Order of two Bloch levels at M in a tetragonal lattice with space group P4₂22

A particle in the infinite continuum has H = −∇² + V, with

V = 0.2 C₁ + 0.3 C₂ − 0.3 C₃
C₁ = cos x + cos y
C₂ = cos x cos z − cos y cos z
C₃ = sin x sin y sin z

The coordinates are the phases bᵢ·r of the cell's reciprocal basis, so ∇² = ∂x² + ∂y² + 0.25∂z², with energies in units of ħ²b₁²/2m. Reciprocal vectors G = (h, j, l) have integer entries, and |G|² = h² + j² + 0.25l².

At Bloch vector k = (1/2, 1/2, 0), sector A is even under (x, y, z) → (−x, y, −z) and (−y, −x, −z + π). Sector B is even under (−x, y, −z), and odd under (−x, −y, z). Bound their lowest levels, E_A and E_B, and Δ = E_B − E_A.

Bounds are rounded outwards (lower ones down, upper ones up). Percentages, and bounds on Δ for this V, come from the printed numbers.

Term by term V ≥ −(0.2×2 + 0.3×2 + 0.3×1) = −1.3, and subdividing the cell proves V ≥ v = −0.601.

Sector A has symmetrized waves of kinetic energy 0.5, 0.75, 1.5, …, of which eleven are needed.

function | kinetic energy t | mean square
f₁ = cos(x/2) cos(y/2) | 0.5 | 1/4
f₂ = sin(x/2) sin(y/2) sin z | 0.75 | 1/8
f₃ = cos(x/2) cos(y/2) cos 2z | 1.5 | 1/8
f₄ = cos(3x/2) cos(y/2) + cos(x/2) cos(3y/2) | 2.5 | 1/2
f₅ = cos(3x/2) cos(y/2) cos z − cos(x/2) cos(3y/2) cos z | 2.75 | 1/4
f₆ = sin(3x/2) sin(y/2) sin z + sin(x/2) sin(3y/2) sin z | 2.75 | 1/4
f₇ = cos(3x/2) cos(y/2) cos 2z + cos(x/2) cos(3y/2) cos 2z | 3.5 | 1/4
f₈ = sin(3x/2) sin(y/2) sin 2z − sin(x/2) sin(3y/2) sin 2z | 3.5 | 1/4
f₉ = cos(3x/2) cos(3y/2) | 4.5 | 1/4
f₁₀ = sin(3x/2) sin(3y/2) sin z | 4.75 | 1/8
f₁₁ = cos(3x/2) cos(3y/2) cos 2z | 5.5 | 1/8

C₁f₁ = f₁ + (1/2) f₄
C₂f₁ = (1/2) f₅
C₃f₁ = (1/4) f₂ + (1/4) f₆ + (1/4) f₁₀
Vf₁ = 0.2 f₁ − 0.075 f₂ + 0.1 f₄ + 0.15 f₅ − 0.075 f₆ − 0.075 f₁₀
C₁f₂ = −f₂ + (1/2) f₆
C₂f₂ = (1/4) f₈
C₃f₂ = (1/8) f₁ − (1/8) f₃ − (1/8) f₄ + (1/8) f₇ + (1/8) f₉ − (1/8) f₁₁
Vf₂ = −0.0375 f₁ − 0.2 f₂ + 0.0375 f₃ + 0.0375 f₄ + 0.1 f₆ − 0.0375 f₇ + 0.075 f₈ − 0.0375 f₉ + 0.0375 f₁₁

So f₁ has energy θ = 0.5 + 0.2 = 0.7, and squared couplings (after normalization) w₂ = 0.075²/2 = 0.0028125, w₄ = 0.1²×2 = 0.02, w₅ = 0.15² = 0.0225, w₆ = 0.075² = 0.005625 and w₁₀ = 0.075²/2 = 0.0028125. Orthogonal to f₁ and f₂, H ≥ t + v ≥ 1.5 − 0.601 = 0.899. So E = 0.505 is a lower bound if the Schur complement of H − E on f₁ and f₂ is nonnegative. Each other function lowers that by at most the product of its couplings over t + v − E, which leaves 1/4 × [[a, b], [b, c]], with
a = 0.195 − 0.02/1.394 − 0.028125/1.644 − 0.0028125/3.644 ≥ 0.1627
c = 0.0225 − (9/12800)/0.394 − 0.0028125/1.394 − 0.01/1.644 − (9/1280)/2.394 − (9/6400)/3.394 − (9/12800)/4.394 ≥ 0.0091
|b| = |−0.0375 − 0.0075/1.394 + 0.0075/1.644| ≤ 0.0384
As a > 0 and ac ≥ b², E_A ≥ 0.505. From above, f₁ + u f₂ has energy (0.7 − 0.075 u + 0.275 u²)/(1 + 0.5 u²), and u = 4.4 gives E_A ≤ 0.534.

Sector B starts at t = 0.5, 0.75, 0.75, …, of which 17 are needed.

function | t | mean square
g₁ = cos(x/2) sin(y/2) | 0.5 | 1/4
g₂ = sin(x/2) cos(y/2) sin z | 0.75 | 1/8
g₃ = cos(x/2) sin(y/2) cos z | 0.75 | 1/8
g₄ = sin(x/2) cos(y/2) sin 2z | 1.5 | 1/8
g₅ = cos(x/2) sin(y/2) cos 2z | 1.5 | 1/8
g₆ = cos(3x/2) sin(y/2) | 2.5 | 1/4
g₇ = cos(x/2) sin(3y/2) | 2.5 | 1/4
g₈ = sin(3x/2) cos(y/2) sin z | 2.75 | 1/8
g₉ = cos(3x/2) sin(y/2) cos z | 2.75 | 1/8
g₁₀ = sin(x/2) cos(3y/2) sin z | 2.75 | 1/8
g₁₁ = cos(x/2) sin(3y/2) cos z | 2.75 | 1/8
g₁₂ = sin(3x/2) cos(y/2) sin 2z | 3.5 | 1/8
g₁₃ = cos(3x/2) sin(y/2) cos 2z | 3.5 | 1/8
g₁₄ = sin(x/2) cos(3y/2) sin 2z | 3.5 | 1/8
g₁₅ = cos(x/2) sin(3y/2) cos 2z | 3.5 | 1/8
g₁₆ = sin(3x/2) cos(3y/2) sin z | 4.75 | 1/8
g₁₇ = sin(3x/2) cos(3y/2) sin 2z | 5.5 | 1/8

C₁g₁ = (1/2) g₆ + (1/2) g₇
C₂g₁ = g₃ + (1/2) g₉ − (1/2) g₁₁
C₃g₁ = (1/4) g₂ + (1/4) g₈ − (1/4) g₁₀ − (1/4) g₁₆
Vg₁ = −0.075 g₂ + 0.3 g₃ + 0.1 g₆ + 0.1 g₇ − 0.075 g₈ + 0.15 g₉ + 0.075 g₁₀ − 0.15 g₁₁ + 0.075 g₁₆
C₁g₃ = (1/2) g₉ + (1/2) g₁₁
C₂g₃ = (1/2) g₁ + (1/2) g₅ + (1/4) g₆ − (1/4) g₇ + (1/4) g₁₃ − (1/4) g₁₅
C₃g₃ = (1/8) g₄ + (1/8) g₁₂ − (1/8) g₁₄ − (1/8) g₁₇
Vg₃ = 0.15 g₁ − 0.0375 g₄ + 0.15 g₅ + 0.075 g₆ − 0.075 g₇ + 0.1 g₉ + 0.1 g₁₁ − 0.0375 g₁₂ + 0.075 g₁₃ + 0.0375 g₁₄ − 0.075 g₁₅ + 0.0375 g₁₇

Here θ = 0.5, and w₂ = 0.075²/2 = 0.0028125, w₃ = 0.3²/2 = 0.045, w₆ = 0.1² = 0.01, w₇ = 0.1² = 0.01, w₈ = 0.075²/2 = 0.0028125, w₉ = 0.15²/2 = 0.01125, w₁₀ = 0.075²/2 = 0.0028125, w₁₁ = 0.15²/2 = 0.01125 and w₁₆ = 0.075²/2 = 0.0028125. Keeping g₁ and g₃, with E = 0.137 below 0.75 − 0.601:
a = 0.363 − 0.0028125/0.012 − 0.02/1.762 − 0.028125/2.012 − 0.0028125/4.012 ≥ 0.1025
c = 0.3065 − (153/12800)/0.762 − 0.01125/1.762 − 0.01/2.012 − (9/1280)/2.762 − (9/12800)/4.762 ≥ 0.2767
b = 0.15
As a > 0 and ac ≥ b², E_B ≥ 0.137. From above, g₁ + u g₃ has energy (0.5 + 0.3 u + 0.375 u²)/(1 + 0.5 u²), and u = −0.81 gives E_B ≤ 0.379.

So far −0.397 ≤ Δ ≤ −0.126, which already puts B lower. Now let P project on a sector's n functions of least kinetic energy, listed above or not. Ritz's upper bound ignores the rest. Schur's lower bound keeps the couplings to them, but lowers V to −0.601 among them. Aronszajn's lowers W = V + 0.601 ≥ 0 to WP(PWP)⁻¹PW, and also bounds the second level, which Temple's inequality needs.

sector | n | Ritz (upper) | Schur | Aronszajn | Temple | (upper − best lower)/splitting | time
A | 1 | 0.70 | 0.14 | 0.14 | no bound | 334% | 4 ms
A | 3 | 0.533 | 0.507 | 0.508 | 0.239 | 15% | 4 ms
A | 7 | 0.5193 | 0.5128 | 0.5129 | 0.4192 | 3.8% | 4 ms
A | 18 | 0.513972 | 0.513937 | 0.513938 | 0.512748 | 0.020% | 4 ms
A | 40 | 0.51394089 | 0.51394073 | 0.51394073 | 0.51393086 | 9.5×10⁻⁵% | 7 ms
B | 1 | 0.50 | 0.03 | 0.10 | no bound | 238% | 4 ms
B | 3 | 0.374 | 0.334 | 0.338 | 0.155 | 21% | 4 ms
B | 7 | 0.361 | 0.341 | 0.342 | 0.249 | 11% | 4 ms
B | 17 | 0.34681 | 0.34610 | 0.34611 | 0.33842 | 0.42% | 5 ms
B | 42 | 0.346212 | 0.346192 | 0.346192 | 0.345834 | 0.012% | 9 ms
B | 101 | 0.34619401 | 0.34619397 | 0.34619397 | 0.34619285 | 2.4×10⁻⁵% | 24 ms

Hence −0.16774692 ≤ Δ ≤ −0.16774672, and B is lower. Among all the levels at this k (uncertified), E_A is band 4 and E_B is shared by bands 2 and 3.

First-order perturbation theory gives Δ = −0.2. Second order gives 0.7 − 0.0028125/0.25 − 0.02/2 − 0.028125/2.25 − 0.0028125/4.25 ≈ 0.6656 for A, which is provably too high, by about 90% of |Δ|. For B it gives 0.5 − 0.0478125/0.25 − 0.02/2 − 0.028125/2.25 − 0.0028125/4.25 ≈ 0.2856, which is provably too low, by about 36% of |Δ|.

By Hellmann–Feynman, ⟨C⟩ is a level's slope in that term's amplitude. Every term has mean 0 in g₁. The means in the converged states are uncertified, and the last column is proved.

term | mean in f₁ | in state A | in state B | Δ without the term
C₁ | 1 | −0.89 | −0.09 | [−0.122, −0.121]
C₂ | 0 | −0.03 | −0.71 | [−0.0424, −0.0423]
C₃ | 0 | 0.14 | 0.05 | [−0.185, −0.184]